Contact forces on a line: energy bounds for AAABBB with masses 1 : 1

Particles on a continuous line, at zero total momentum, have H = Σpᵢ²/2mᵢ − Σgᵢⱼ δ(xᵢ − xⱼ), with ħ = 1, masses m_A = 1 and m_B = 1, and couplings g_AA = 0, g_AB = 1 and g_BB = 0. Like particles are bosons. Bound the bottom E of the spectrum of AAABBB, and test its stability.

Bounds given as decimals are rounded outwards (lower ones down, upper ones up), and decimal values of ε down. Percentages come from the printed numbers.

Pairs. If the kinetic energy is shared out as Σaᵢⱼpᵢⱼ², with pᵢⱼ conjugate to xᵢ − xⱼ, each attractive pair contributes at least −g²/4a. With μ the reduced mass, the naive a = 1/(10μ) drops the pairs' overall motion, and Hall and Post's a = (mᵢ + mⱼ)/(2μΣm) does not. Their optimized version also mixes spectators' momenta into each pᵢⱼ (particles are numbered alphabetically). Percentages are gaps to the best upper bound, relative to its size.
The attractive pairs AB get a = 1/5 and E ≥ 9 × (−5/4) = −45/4 (228%), or a = 1/3 and E ≥ 9 × (−3/4) = −27/4 (97%). With p₁₄ = (p₁ − p₄)/2 − (2/37)(p₂ + p₃) + (2/37)(p₅ + p₆), the shares can be a = 0.5426, rounded down, and E ≥ −4.147 (21%).

Orderings. Cut space into the orderings of the particles, and split each contact's g into shares y and y′ for the two orderings that meet there. In one ordering, give the particles numbers u that step up by y from left to right. Completing the squares |∂ᵢΨ + 2mᵢuᵢΨ|², with Σmu shifted to 0, absorbs those shares and leaves the energy ε = −2[Σmu² − (Σmu)²/Σm], so E ≥ min ε. One choice is y = g/2. Another is Barta's, 2mᵢuᵢ = −∂ᵢ ln ψ for ψ = exp(−Σκᵢⱼ|xᵢ − xⱼ|) with κ = μg, and then ε is ψ's local energy. Mirror images are counted together.
Here κ = 0 (AA), 1/2 (AB) and 0 (BB).
ordering | ε for y = g/2 | 2mu from ψ | its ε
AAABBB | −3/4 | −3/2, −3/2, −3/2, 3/2, 3/2, 3/2 | −27/4
AABABB | −19/4 | −3/2, −3/2, 1/2, −1/2, 3/2, 3/2 | −19/4
AABBAB | −41/12 | −3/2, −3/2, 1/2, 1/2, 1/2, 3/2 | −15/4
AABBBA | −17/12 | −3/2, −3/2, 1/2, 1/2, 1/2, 3/2 | −15/4
ABAABB | −41/12 | −3/2, −1/2, −1/2, −1/2, 3/2, 3/2 | −15/4
ABABAB | −35/4 | −3/2, −1/2, −1/2, 1/2, 1/2, 3/2 | −11/4
ABABBA | −65/12 | −3/2, −1/2, −1/2, 1/2, 1/2, 3/2 | −11/4
ABBAAB | −11/4 | −3/2, −1/2, −1/2, 1/2, 1/2, 3/2 | −11/4
BAAABB | −17/12 | −3/2, −1/2, −1/2, −1/2, 3/2, 3/2 | −15/4
BAABAB | −65/12 | −3/2, −1/2, −1/2, 1/2, 1/2, 3/2 | −11/4
Halving is limited by ABABAB, where u = (0, 1/2, 1, 3/2, 2, 5/2) and E ≥ −2[55/4 − (15/2)²/6] = −35/4 (155%). Barta's choice is limited by AAABBB, and gives E ≥ −27/4 (97%).

Best shares. Maximizing min ε, with y + y′ ≥ g at each contact, is a convex problem, whose solution is rounded here. The last column compares its multipliers with the orderings' probabilities in the best one-term trial state, each rounded so that they add up to 1.
ordering | y | ε | probability
AAABBB | 0, 0, 1.076, 0, 0 | −3.474 | 0.071 / 0.047
AABABB | 0, 0.697, −0.076, 0.697, 0 | −3.481 | 0.090 / 0.072
AABBAB | 0, 0.795, 0, 0.303, 0.364 | −3.474 | 0.101 / 0.095
AABBBA | 0, 0.878, 0, 0, 0.636 | −3.475 | 0.094 / 0.095
ABAABB | 0.364, 0.303, 0, 0.795, 0 | −3.474 | 0.101 / 0.095
ABABAB | 0.426, 0.205, 0.382, 0.205, 0.426 | −3.476 | 0.115 / 0.126
ABABBA | 0.486, 0.122, 0.5, 0, 0.574 | −3.474 | 0.111 / 0.125
ABBAAB | 0.514, 0, 0.618, 0, 0.514 | −3.474 | 0.112 / 0.125
BAAABB | 0.636, 0, 0, 0.878, 0 | −3.475 | 0.094 / 0.095
BAABAB | 0.574, 0, 0.5, 0.122, 0.486 | −3.474 | 0.111 / 0.125
So E ≥ −3.481, and with six decimals in y, E ≥ −3.475 (1.4%, 0.1 s).

Upper bounds. The state exp(−Σ c × gap between neighbours) is continuous if each rate c depends only on the two groups that the gap separates, and an ordering then has weight Π1/c, as does its mirror image.
Barta's ψ has c = 3/2 (A|AABBB), 3/2 (B|AAABB), 3 (AA|ABBB), 2 (AB|AABB), 3 (BB|AAAB), 9/2 (AAA|BBB) and 5/2 (AAB|ABB), and the weighted mean of its ε gives E ≤ −3.367. Rates (1.5, 1.5, 2.9, 2.2, 2.9, 4, 2.6) give −3.406, and a sum of six such terms gives −3.427 (4.3 s).

Result. The same method bounds the fragments, whose energies are the break-up thresholds. For the whole cluster, −3.475 ≤ E ≤ −3.427. The thresholds obey E(AAABB) ≥ −2.052, E(AABBB) ≥ −2.052, E(AABB) + E(AB) ≥ −1.495 and E(ABB) + E(AAB) ≥ −1.072, and the rest are no lower than the last, so AAABBB is stable by at least 1.3.